Seven quantum particles joined as a network of 7 bonds: bounds from springs

Seven distinguishable particles of mass 1, except that number 3 has mass 2, move in the three-dimensional continuum at zero total momentum. They are bonded along 14, 15, 23, 24, 25, 27, 36, and H = Σpᵢ²/2mᵢ + Σ_bonds v(r), with ħ = 1. Bound the ground-state energy E for v = ln r and v = r⁴.

Bounds are rounded outwards (lower ones down, upper ones up), and the constants in their formulas in the safe direction. Percentages come from the printed numbers.

If the kinetic energy is at least Σap², with each p conjugate to its bond, then E is at least the sum of the lowest levels e(a) of ap² + v. The naive split divides each particle's 1/2m equally among its bonds. Any springs kr²/2 on the bonds give a split that wastes nothing: if their ground state has ⟨r²⟩ = (3/2)D on a bond, then a = kD²/2 and p = Σₗ⟨rₗ·r⟩pₗ/⟨r²⟩ (optimized Hall–Post). In the tables D, a and e are rounded down in turn, and sums count each bond of a row. For k = 1 the normal modes' z = ω² solve (z − 2)(2z⁵ − 22z⁴ + 82z³ − 127z² + 80z − 16) = 0, and are 0.372, 0.851, 1.65, 2, 2.97, 5.16, so Σω = ΣD ≈ 8.23.
bonds | naive a | D | a
14, 15 | 1/4 + 1/4 = 1/2 | 1.20403 | 0.72484
23 | 1/8 + 1/8 = 1/4 | 1.04077 | 0.54160
24, 25 | 1/8 + 1/4 = 3/8 | 1.13739 | 0.64682
27 | 1/8 + 1/2 = 5/8 | 1.30084 | 0.84609
36 | 1/8 + 1/2 = 5/8 | 1.20094 | 0.72112

For v = ln r, scaling gives e(a) ≥ 1.04433 + (ln a)/2. The best springs obey k ∝ 1/D, solved by iteration (0.06 s) and rounded.
bond | naive e | e at k = 1 | tuned k | D | a | e
14 (×2) | 0.6977 | 0.88342 | 0.78 | 1.35364 | 0.71461 | 0.87632
23 | 0.3511 | 0.73771 | 1 | 1.05836 | 0.56006 | 0.75447
24 (×2) | 0.5539 | 0.82648 | 0.85 | 1.24205 | 0.65564 | 0.83325
27 | 0.8093 | 0.96076 | 0.68 | 1.55992 | 0.82733 | 0.94955
36 | 0.8093 | 0.88085 | 0.78 | 1.35591 | 0.71701 | 0.87799
Summing over bonds gives E ≥ 4.4729 (naive), 5.99912 (k = 1) and 6.00115 (tuned k). Parabolas α + 0.398 kr²/2 that touch v lie above it, so envelope theory gives Σα + (3/2)Σω ≤ 0.4527 + 11.0999 × √0.398, and E ≤ 7.4554. A Gaussian with variances sD has ⟨H⟩ ≤ 2.7750/s + 3.5 ln s + 3.4763, so E ≤ 6.1640 at s = 0.793. Write it as exp(−ρ²/4s). Any function of this hyperradius ρ sees at most −0.61667∇² + 7 ln ρ − 6.4419 in 18 dimensions, the operator that reproduces those terms, so E ≤ 6.1318.
Thus 6.00115 ≤ E ≤ 6.1318. Relative to ⟨T⟩ = 3.5, the three splits fall short by 47%, 3.8% and 3.7%, and the envelope misses by 38%. Tuning the springs closes 2% of the gap left at k = 1.

For v = r⁴, scaling gives e(a) ≥ 3.79967 a^(2/3). The best springs obey k ∝ D, solved by iteration (0.06 s) and rounded.
bond | naive e | e at k = 1 | tuned k | D | a | e
14 (×2) | 2.393 | 3.06601 | 0.95 | 1.23959 | 0.72987 | 3.08018
23 | 1.507 | 2.52463 | 0.86 | 1.11497 | 0.53455 | 2.50267
24 (×2) | 1.975 | 2.84185 | 0.91 | 1.18764 | 0.64177 | 2.82704
27 | 2.777 | 3.39904 | 1 | 1.30651 | 0.85348 | 3.41880
36 | 2.777 | 3.05551 | 0.95 | 1.23349 | 0.72271 | 3.06000
Summing over bonds gives E ≥ 15.797 (naive), 20.79490 (k = 1) and 20.79591 (tuned k). Parabolas α + 3.94 kr²/2 that touch v lie below it, so envelope theory gives Σα + (3/2)Σω ≥ −5.922 + 11.930 × √3.94, and E ≥ 17.758. A Gaussian with variances sD has ⟨H⟩ ≤ 2.9828/s + 155.49 s², so E ≤ 21.059 at s = 0.212. Functions of its hyperradius see at most −0.66285∇² + 0.43192 ρ⁴ in 18 dimensions, so E ≤ 20.989.
Thus 20.79591 ≤ E ≤ 20.989. Relative to the best upper bound, the three splits fall short by 25%, 0.92% and 0.92%, and the envelope misses by 15%. Tuning the springs closes under 1% of the gap left at k = 1.